A ring of 14 squares around 1/6 of a flux quantum

· · · A ·
B C D E ·
F ○ ○ G H
I J K L M
· · · N ·

A flux f = 1/6 threads the hole ○, and the lettered unit squares are field-free, with Neumann walls. Bound the lowest eigenvalue λ₁ of the continuum magnetic Laplacian.

Bounds, including those on the difference between two levels, are rounded outwards (lower ones down, upper ones up). Gaps and that difference come from the printed bounds.

For an upper bound, let ψ have constant modulus, and let its phase change only across the strips from the hole to the outside: C, D, F, J and K of length 1; GH of length 2. They add like resistors, to Σ1/length = 11/2, so λ₁ ≤ (π/3)²/(14×11/2) ≤ 0.0143.

From below, split ψ into its means on the squares and a remainder, which costs at least π². That gives 1/λ₁ ≤ 1/a + 1/π², where a is the lowest level of the squares' graph Laplacian, with the phase π/3 on IJ. Less 0.00796, that matrix has these Gaussian pivots:

square | neighbours | diagonal | pivot
A | E | 0.99204 | 0.992
B | C F | 1.99204 | 1.992
C | B D | 1.99204 | 1.490
D | C E | 1.99204 | 1.321
E | A D G | 2.99204 | 1.227
F | B I | 1.99204 | 1.182
G | E H L | 2.99204 | 2.140
H | G M | 1.99204 | 1.525
I | F J | 1.99204 | 1.127
J | I K | 1.99204 | 1.105
K | J L | 1.99204 | 1.087
L | G K M N | 3.99204 | 2.357
M | H L | 1.99204 | 0.569
N | L | 0.99204 | 5.9×10⁻⁵

All 14 are positive, so a > 0.00796 and λ₁ ≥ 0.00795. On Crouzeix–Raviart triangles of diameter h:

h | edges | Liu's bound | linear Ritz | gap/Ritz | time
1 | 97 | 0.0088 | 0.0111 | 21% | 8 ms
1/2 | 362 | 0.00937 | 0.01027 | 8.8% | 20 ms
1/4 | 1396 | 0.00961 | 0.00998 | 3.7% | 30 ms
1/8 | 5480 | 0.00971 | 0.00987 | 1.6% | 0.1 s

Given Liu's bound on a higher level, Lehmann–Goerisch with quartic elements encloses two.

f | graph bound | given | λ₁ | λ₂ | strips' bound
1/10 | 0.00287 | λ₃ ≥ 0.415 | 0.003545 to 0.003546 | 0.2664 to 0.2665 | π²/1925 ≤ 0.00513
1/6 | 0.00795 | λ₃ ≥ 0.444 | 0.009789 to 0.009790 | 0.2384 to 0.2385 | π²/693 ≤ 0.0143
1/5 | 0.0113 | λ₃ ≥ 0.459 | 0.01403 to 0.01404 | 0.2236 to 0.2237 | 4π²/1925 ≤ 0.0206
3/10 | 0.0250 | λ₃ ≥ 0.504 | 0.03085 to 0.03086 | 0.1797 to 0.1798 | 9π²/1925 ≤ 0.0462
2/5 | 0.0421 | λ₃ ≥ 0.538 | 0.05184 to 0.05185 | 0.1415 to 0.1416 | 16π²/1925 ≤ 0.0821
9/20 | 0.0498 | λ₃ ≥ 0.548 | 0.06129 to 0.06130 | 0.1277 to 0.1278 | 81π²/7700 ≤ 0.104
1/2 | 0.0534 | λ₃ ≥ 0.551 | 0.06552 to 0.06553 | 0.1220 to 0.1221 | π²/77 ≤ 0.129

At f = 1/2 they avoid crossing by 0.0564 to 0.0566, and the lower quartic state has these probabilities, in percent and uncertified:

   ·    ·    · 10.2    ·
 0.5  2.4  6.2  9.7    ·
 0.1    ○    ○ 10.9 12.3
 1.1  3.4  7.5 11.1 12.6
   ·    ·    · 12.0    ·